22 free fermions in an octomino

· · A · ·
· B C · ·
D E F G H

A to H are unit squares. Spinless fermions fill the lowest 22 levels λₙ of the continuum −∇² in their union, which has hard walls. Bound each level and the total energy. Which level is sin πx sin πy?

Bounds are rounded outwards (lower ones down, upper ones up). Gaps and percentages come from the printed bounds.

With area 8, the Li–Yau bound on the sum is 2π×22²/8 ≥ 380.1. Cutting the region into rectangles, and freeing each side that isn't entirely wall, lowers every level. A rectangle's levels are π² times the sum of (half-waves/length)² along x and y:

piece | size | hard on | levels/π²
A | 1×1 | left, right, top | 1 + (1/2)² = 5/4; 1 + (3/2)² = 13/4; too high: 2² + (1/2)² = 17/4
BC | 2×1 | left, right | (1/2)² + 0 = 1/4; 1 + 0 = 1; (1/2)² + 1 = 5/4; 1 + 1 = 2; (3/2)² + 0 = 9/4; (3/2)² + 1 = 13/4; 2² + 0 = 4; too high: (1/2)² + 2² = 17/4
D | 1×1 | left, bottom, top | (1/2)² + 1 = 5/4; (3/2)² + 1 = 13/4; too high: (1/2)² + 2² = 17/4
EF | 2×1 | bottom | 0 + (1/2)² = 1/4; (1/2)² + (1/2)² = 1/2; 1 + (1/2)² = 5/4; 0 + (3/2)² = 9/4; (1/2)² + (3/2)² = 5/2; (3/2)² + (1/2)² = 5/2; 1 + (3/2)² = 13/4; too high: 2² + (1/2)² = 17/4
GH | 2×1 | right, bottom, top | (1/4)² + 1 = 17/16; (3/4)² + 1 = 25/16; (5/4)² + 1 = 41/16; (1/4)² + 2² = 65/16; (7/4)² + 1 = 65/16; too high: (3/4)² + 2² = 73/16

Hard partitions raise every level:

piece | size | levels/π²
A, D | 1×1 | 1 + 1 = 2; 1 + 2² = 5; 2² + 1 = 5; too high: 2² + 2² = 8
BCEF | 2×2 | (1/2)² + (1/2)² = 1/2; (1/2)² + 1 = 5/4; 1 + (1/2)² = 5/4; 1 + 1 = 2; (1/2)² + (3/2)² = 5/2; (3/2)² + (1/2)² = 5/2; 1 + (3/2)² = 13/4; (3/2)² + 1 = 13/4; (1/2)² + 2² = 17/4; 2² + (1/2)² = 17/4; (3/2)² + (3/2)² = 9/2; 1 + 2² = 5; 2² + 1 = 5; too high: (3/2)² + 2² = 25/4
GH | 2×1 | (1/2)² + 1 = 5/4; 1 + 1 = 2; (3/2)² + 1 = 13/4; (1/2)² + 2² = 17/4; 1 + 2² = 5; 2² + 1 = 5; too high: (3/2)² + 2² = 25/4

Crouzeix–Raviart levels μₙ on triangles of diameter at most h give 1/λₙ ≤ 1/μₙ + (0.1893h)² (Liu). This proves λ₂₆ ≥ 52.7, which lets the Lehmann–Goerisch method turn 25 piecewise polynomial Ritz functions into lower bounds. Level by level, there are four lower bounds and two upper ones:

n | ≥ cut | ≥ enclosing 5×3 box | ≥ Liu | ≥ Lehmann | ≤ Ritz | ≤ partitioned
1 | 2.46 | 1.49 | 4.29 | 4.3186 | 4.3187 | 4.94
2 | 2.46 | 2.67 | 9.25 | 9.3458 | 9.3459 | 12.34
3 | 4.93 | 4.64 | 9.82 | 9.9027 | 9.9028 | 12.34
4 | 9.86 | 4.78 | 12.04 | 12.1108 | 12.1109 | 12.34
5 | 10.48 | 5.96 | 13.26 | 13.3522 | 13.3523 | 19.74
6 | 12.33 | 7.41 | 15.53 | 15.6414 | 15.6416 | 19.74
7 | 12.33 | 7.93 | 16.29 | 16.3945 | 16.3946 | 19.74
8 | 12.33 | 10.26 | 19.60 | 19.7392 | 19.7393 | 19.74
9 | 12.33 | 10.70 | 21.66 | 21.8859 | 21.8861 | 24.68
10 | 15.42 | 10.96 | 22.88 | 23.1684 | 23.1686 | 24.68
11 | 19.73 | 11.44 | 26.61 | 26.8997 | 26.9000 | 32.08
12 | 22.20 | 13.42 | 27.08 | 27.3726 | 27.3728 | 32.08
13 | 22.20 | 14.25 | 29.82 | 30.2284 | 30.2289 | 32.08
14 | 24.67 | 15.30 | 33.26 | 33.7079 | 33.7088 | 41.95
15 | 24.67 | 16.18 | 34.13 | 34.7185 | 34.7193 | 41.95
16 | 25.29 | 17.94 | 36.53 | 37.2594 | 37.2609 | 41.95
17 | 32.07 | 18.59 | 39.90 | 40.6812 | 40.6837 | 44.42
18 | 32.07 | 19.12 | 40.65 | 41.3834 | 41.3870 | 49.35
19 | 32.07 | 19.73 | 41.94 | 42.7554 | 42.7599 | 49.35
20 | 32.07 | 20.44 | 42.48 | 43.3395 | 43.3432 | 49.35
21 | 39.47 | 21.09 | 43.03 | 43.8513 | 43.8569 | 49.35
22 | 40.09 | 23.73 | 45.27 | 46.1600 | 46.1670 | 49.35

Below, bracketing sums the cut and partitioned columns, and the finer Liu row and the last row sum theirs. The other rows are separate runs. Rows with a polynomial degree use Lehmann–Goerisch and Ritz, on meshes that are plain or graded towards the re-entrant corners. Liu's totals are compared with the last upper bound.

method | size | total ≥ | total ≤ | gap/upper | time
bracketing | 5 and 4 pieces | 441 | 684 | 36% | –
Liu, h = 0.35 | 352 edges | 483.4 | – | 19% | 60 ms
Liu, h = 0.088 | 6016 edges | 585.3 | – | 1.5% | 0.6 s
degree 2 | 97 functions | no bound, as Ritz value 25 is 57.32 | 639.6 | – | 7 ms
degree 3 | 241 functions | 569 | 600 | 5.2% | 30 ms
degree 3, graded | 547 functions | 577 | 598 | 3.5% | 40 ms
degree 5, graded | 2461 functions | 594.216 | 594.250 | 0.0057% | 0.2 s

The function sin πx sin πy vanishes on every grid line, so 2π² = 19.739… is an exact level. Only the enclosure of λ₈ contains it, so it is that level, and simple. It has 8 nodal domains, which is all that Courant's theorem allows.